Completing the square for H₆⁵⁺ as a pentagonal pyramid

Nuclei 1–5 (charge 1) are at height z = 0, 0.85 from the z axis, at azimuths 0°, 72°, …, 288°; nucleus 6 (charge 1) is at (0,0,1). They are held fixed. An electron in ℝ³, at distances r₁, …, r₆ from them, has H = −½Δ − 1/r₁ − … − 1/r₆ in atomic units. We bound its ground energy E from below by an inequality that holds point by point.

Bounds are rounded outwards (lower ones down, upper ones up). Gaps, and the percentages of them closed, come from the printed numbers.

For any real vector field F, ‖∇ψ + Fψ‖² ≥ 0 shows that E is at least the infimum of W = V + ½div F − ½|F|², V being H's potential. With unit vectors uᵢ pointing away from the nuclei, div uᵢ = 2/rᵢ. So F = u₁ + u₂ + u₃ + u₄ + u₅ + u₆ cancels V exactly, but reaches |F| = 6 far away and proves only E ≥ −18.

The point group C₅v makes the sites within {1–5} equivalent. The distances are
site | to 1 | to 2 | to 3 | to 4 | to 5 | to 6
1 | 0 | 0.999 | 1.62 | 1.62 | 0.999 | 1.31
6 | 1.31 | 1.31 | 1.31 | 1.31 | 1.31 | 0

Keep those cusps but let F = Σ fᵢuᵢ weaken with tᵢ = rᵢ/(rᵢ + 1). Then V + ½div F = Σ [(fᵢ − Zᵢ)/rᵢ + ½uᵢ·∇fᵢ], Zᵢ being the charges. Tuning the coefficients, and then searching among round ones nearby, gives
f₁ = 1 − 1.8t₁ − 3t₁² + 2.1t₁(t₂+t₅) − 0.2t₁(t₃+t₄) + 0.7t₁t₆,
f₆ = 1 − 0.9t₆ − 1.9t₆² + 0.3t₆(t₁+t₂+t₃+t₄+t₅),
and the others by symmetry. Far away every t is 1, so Σ fᵢ = 5×0.7 + (−0.3) = 3.2 and W = −5.12. At some nearer points, in floating point, with W from the two rounded columns before it:
point | all tᵢ | all fᵢ | V + ½div F | ½F² | W
centroid | 0.46 0.46 0.46 0.46 0.46 0.45 | 0.48 0.48 0.48 0.48 0.48 0.51 | −5.140 | 0.001 | −5.141
midway 1–2 | 0.33 0.33 0.56 0.61 0.56 0.55 | 0.74 0.74 0.29 0.37 0.29 0.33 | −4.420 | 0.529 | −4.949
midway 1–6 | 0.40 0.49 0.57 0.57 0.49 0.40 | 0.65 0.42 0.33 0.33 0.42 0.64 | −4.589 | 0.477 | −5.066
midway 1–3 | 0.45 0.37 0.45 0.52 0.52 0.51 | 0.50 0.67 0.50 0.41 0.41 0.40 | −4.977 | 0.088 | −5.065
1 beyond 1, seen from the centroid | 0.50 0.64 0.72 0.72 0.64 0.69 | 0.79 0.39 0.39 0.39 0.39 0.15 | −1.836 | 2.836 | −4.672
At a nucleus W stays finite, but can depend on the direction of approach: −4.33 ± 0.45 at 1 and −4.55 ± 0.14 at 6. The lowest value that a search finds is −5.172, at the distances 0.27, 1.2, 1.9, 1.9, 1.2, 1.5 from the nuclei. Points prove nothing between them, so interval arithmetic covers space, up to symmetry, with about 40000 boxes, and proves W ≥ −5.18 in all of them and beyond. Hence E ≥ −5.18.

W is concave in the coefficients, so tuning them is a convex problem. The proved floors below come from unrounded coefficients, tuned with a penalty on their size and a margin far away to spare boxes; the last column is the optimum without those, on sample points and uncertified. If ten million boxes give no proof, the penalty is raised, and the table counts only the last try. Gaps are measured from the top of −4.99792 ≤ E ≤ −4.99701, which 18 Sturmian shells give in 2.8 s.
terms in fᵢ | coefficients | E ≥ | gap/(−E) | boxes | time | optimum
tᵢ | 2 | −7.42 | 48% | 1000 | 0.2 s | −7.39
up to tᵢ² | 4 | −6.81 | 36% | 3000 | 0.2 s | −6.72
up to tᵢ⁴ | 8 | −5.6 | 12% | 30000 | 0.4 s | −5.58
up to tᵢ², tᵢtⱼ | 8 | −5.16 | 3.3% | 60000 | 0.8 s | −5.14
up to tᵢ³, tᵢtⱼ | 10 | −5.051 | 1.1% | 1000000 | 5.4 s | −5.050
up to tᵢ⁴, tᵢtⱼ, tᵢ²tⱼ, tᵢtⱼ² | 20 | −5.022 | 0.50% | 1000000 | 8.5 s | −5.020

From the optimum −6.72, two more powers of tᵢ close 66% of the gap, and the products tᵢtⱼ instead close 92%. In the second row, 78% of the optimum's Lagrange multipliers sit within 0.05 of {1–5}, where W swings over −5.21 ± 1.51 with the direction. With the products that swing is ± 0.42. Leaving out one product and its symmetric partners lowers the optimum −5.14 to −5.56 for t₁t₆ (1.31 apart) and −5.23 for t₁t₂ (0.999 apart), but widens the fourth row's optimal gap by under a fifth for t₁t₃ (1.62 apart).